Stability against breakup of a negative biexciton with hole mass 10 and electron masses 3, 1.5 and 1

Five point charges move in continuous three-dimensional space, with H = Σ pᵢ²/2mᵢ + Σᵢ<ⱼ qᵢqⱼ/rᵢⱼ and ħ = 1. Particles 1 to 5 have charges +1, +1, −1, −1, −1 and masses 10, 10, 3, 1.5, 1. E is the bottom of the spectrum, at zero total momentum, with identical particles symmetric in space. Labels such as 13 name groups of particles. Is there a bound state, and by how much?

All bounds are rounded outwards (lower ones down, upper ones up). Percentages come from the printed numbers and, except the first trial function's, are rounded down.

By the HVZ theorem the continuum starts at the lowest breakup into two fragments. A trial energy proves binding only against lower bounds on those. A fragment with no attraction counts as 0, and a pair with attraction −g/r and ν = 1/mᵢ + 1/mⱼ has −g²/(2ν). Triples are bounded below by a verified local energy (Barta) or by their pairs, and quadruples by a splitting into triples. Upper bounds come from Gaussians or from their own breakups. Rounded outwards:
13, 23: g = 1, ν = 13/30, energy [−1.153847, −1.153846]
14, 24: g = 1, ν = 23/30, energy [−0.652174, −0.652173]
15, 25: g = 1, ν = 1.1, energy [−0.454546, −0.454545]
123: [−1.239670, −1.234789], at least 7.0% below its pair 13
124: [−0.713705, −0.711443], at least 9.0% below its pair 14
125: [−0.503270, −0.501799], at least 10% below its pair 15
134, 234: [−1.155580, −1.153846], not shown to be below its pair 13
135, 235: [−1.155580, −1.153846], not shown to be below its pair 13
145, 245: [−0.653250, −0.652173], not shown to be below its pair 14
1234: [−2.203343, −1.903614]
1235: [−1.957151, −1.700144]
1245: [−1.422513, −1.184910]
1345, 2345: [−1.156101, −1.153846]

The breakups, up to symmetry, are:
fragments | their charges | energy
1234 + 5 | 0, −1 | [−2.203343, −1.903614]
145 + 23 | −1, 0 | [−1.807097, −1.806019]
135 + 24 | −1, 0 | [−1.807754, −1.806019]
1235 + 4 | 0, −1 | [−1.957151, −1.700144]
134 + 25 | −1, 0 | [−1.610126, −1.608391]
123 + 45 | +1, −2 | [−1.239670, −1.234789]
1245 + 3 | 0, −1 | [−1.422513, −1.184910]
1345 + 2 | −2, +1 | [−1.156101, −1.153846]
124 + 35 | +1, −2 | [−0.713705, −0.711443]
125 + 34 | +1, −2 | [−0.503270, −0.501799]
345 + 12 | −3, +2 | 0
The threshold is in [−2.203343, −1.903614].

A first trial function is exp(−Σ aᵢⱼrᵢⱼ²), with a₁₃ = a₂₃ = 0.67, a₁₄ = a₂₄ = 0.20, a₁₅ = a₂₅ = 0.0016 and the rest zero. Its kinetic energy is (3/2)Σaν ≈ (3/2)(2 × 0.67 × 13/30 + 2 × 0.20 × 23/30 + 2 × 0.0016 × 1.1) ≈ 1.336. Each ⟨1/r⟩ is √(8/(πΩ)), where Ω is the pair's resistance in a network of conductances aᵢⱼ: Ω₁₂ = 2.295, Ω₁₃ = Ω₂₃ = 1.320, Ω₁₄ = Ω₂₄ = 3.074, Ω₁₅ = Ω₂₅ = 313.1, Ω₃₄ = 3.246, Ω₃₅ = 313.2, Ω₄₅ = 315.0. The potential energy is 1.053 − 2 × 1.389 − 2 × 0.9102 − 2 × 0.09018 + 0.8857 + 0.09017 + 0.08991 ≈ −2.660. The total, about −1.324, is 40% short of −2.203343.

Sums of such Gaussians, symmetrized and with every aᵢⱼ locally optimized as a random search adds terms, under a growing cap on their widths, give in ball arithmetic the upper bounds U. Margins are relative, and rounded down.
Gaussians | U | margin below −2.203343 | below −1.903614 (no proof) | seconds
1 | −1.5505 | −29.7% | −18.6% | 0.1
4 | −1.8008 | −18.3% | −5.41% | 0.5
12 | −1.8840 | −14.5% | −1.04% | 1.4
35 | −1.901011 | −13.8% | −0.137% | 3.1
100 | −1.903513 | −13.7% | −0.00531% | 8.6
300 | −1.903710 | −13.6% | 0.00504% | 43

The best U is 9.6×10⁻⁵ below the fragments' own upper bound, but two upper bounds prove nothing. Binding stays unproved until 1234 + 5 and 1235 + 4 can be shown to lie above −1.903710. A separate splitting of H into triples gives E ≥ −2.8763, so the binding energy is at most 0.973.

In the last trial state (⟨1/r⟩ is rounded so as to raise the energy, and ⟨r⟩ is uncertified):
pairs | qᵢqⱼ | ⟨1/r⟩ | ⟨r⟩ | ⟨r⟩ of the pair alone
12 | +1 | 0.94504 | 1.30 | –
13, 23 | −1 | 1.6931 | 0.969 | 0.650
14, 24 | −1 | 1.0863 | 1.37 | 1.15
15, 25 | −1 | 0.0068680 | 185 | 1.65
34 | +1 | 0.80640 | 1.63 | –
35 | +1 | 0.0068679 | 185 | –
45 | +1 | 0.0068676 | 186 | –